The low levels of He₂H₆⁹⁺ as a hexagonal bipyramid

Nuclei 1–6 (charge 1) are at height z = 0, 1 from the z axis, at azimuths 0°, 60°, …, 300°; nucleus 7 (charge 2) is at (0,0,1); nucleus 8 (charge 2) is at (0,0,−1). They are held fixed. An electron in ℝ³, at distances r₁, …, r₈ from them, has H = −½Δ − 1/r₁ − … − 1/r₆ − 2/r₇ − 2/r₈ in atomic units. Which levels lie below −3.92, and in what order?

Bounds are rounded outwards (lower ones down, upper ones up). Gaps come from the printed bounds.

The point group D₆h makes the sites within {1–6} and {7,8} equivalent. Its 12 symmetry sectors are named here by a function that belongs to each, about the centroid, (s) being the invariant one and φ the azimuth; (x,y), (xy), (xz) and (xyz) are 2-fold. The second level of (s) is called 2(s). One s orbital on each of the 8 sites spans 2×(s), (x,y), (z), (xy) and (cos 3φ), and the 24 p orbitals span 2×(s), 3×(x,y), 2×(z), 2×(xy), 2×(xz), (xyz), (cos 3φ), (sin 3φ), (z cos 3φ) and (sin 6φ).

The table gives the distances Rᵢⱼ and, from their unrounded values, the potential of the other charges Zⱼ and ⟨H⟩ (rounded up) in each nucleus's own 1s orbital.
site | to 1 | to 2 | to 3 | to 4 | to 5 | to 6 | to 7 | to 8 | Σ Zⱼ/Rᵢⱼ | 1s energy
1 | 0 | 1 | 1.73 | 2 | 1.73 | 1 | 1.41 | 1.41 | 6.48 | −5.91
7 | 1.41 | 1.41 | 1.41 | 1.41 | 1.41 | 1.41 | 0 | 2 | 5.24 | −7.18

By Birman–Schwinger, the levels below −(2.8)²/2 are as many as the eigenvalues above 2.8 of Σ ZᵢPᵢₙ/n, where Zᵢ is site i's charge and Pᵢₙ projects on its shell n of Sturmians (hydrogen orbitals with exponent 2.8) in the inner product of −½Δ + 3.92. Past shell N, replacing 1/n by 0 can only lower that count, and by 1/(N+1) only raise it. The larger count is finite once 10/(N+1) < 2.8, from N = 3 on. Interval arithmetic gives these numbers of levels in each sector, and of states in all:
N | (s) | (x,y) | (z) | (xy) | (xz) | others | states | time
2 | ≥1 | ≥0 | ≥0 | ≥0 | ≥0 | ≥0 | ≥1 | 20 ms
3 | 1–5 | 1–3 | 1–3 | 0–2 | 0–1 | 0–3 | 4–24 | 0.1 s
4 | 2–3 | 1 | 1–2 | 0–1 | 0–1 | 0 | 5–11 | 0.1 s
6 | 3 | 1 | 1 | 1 | 1 | 0 | 10 | 0.2 s
So exactly 10 states, not counting spin, lie below −3.92.

Moving the exponent from 2.8 until a count changes encloses each level E.
level | N=4 (0.2 s) | N=8 (0.4 s) | N=16 (7.4 s) | functions | last gap/(−E)
1(s) | [−8.38, −7.94] | [−8.255, −8.215] | [−8.2424, −8.2369] | 645 | 0.07%
2(s) | [−6.19, −3.92] | [−5.63, −5.47] | [−5.572, −5.548] | 645 | 0.4%
3(s) | [−4.60, −3.79] | [−4.5249, −4.5150] | [−4.52276, −4.52213] | 645 | 0.01%
1(x,y) | [−6.39, −5.73] | [−6.313, −6.292] | [−6.3059, −6.3032] | 1068 | 0.04%
1(z) | [−7.44, −6.11] | [−7.06, −6.94] | [−7.016, −6.998] | 573 | 0.3%
1(xy) | [−4.78, −3.43] | [−4.59, −4.56] | [−4.5810, −4.5775] | 1059 | 0.08%
1(xz) | [−4.43, −3.26] | [−4.317, −4.305] | [−4.31401, −4.31322] | 932 | 0.02%
Of 18 pairs of levels in different sectors, these columns order 10, 18 and 18. N = 16 proves 1(s) < 1(z) < 1(x,y) < 2(s) < 1(xy) < 3(s) < 1(xz).

The first excitation, to 1(z), costs between 1.22 and 1.25.

With all lengths times 2, N = 16 gives 1(s) in [−4.772, −4.728], 1(z) in [−4.684, −4.622], 1(x,y) in [−3.8734, −3.8690], 2(s) in [−4.109, −4.077], 1(xy) in [−3.2964, −3.2886], 3(s) in [−3.1216, −3.1160] and 1(xz) in [−3.0246, −3.0232]. So on the way 1(x,y) crosses 2(s).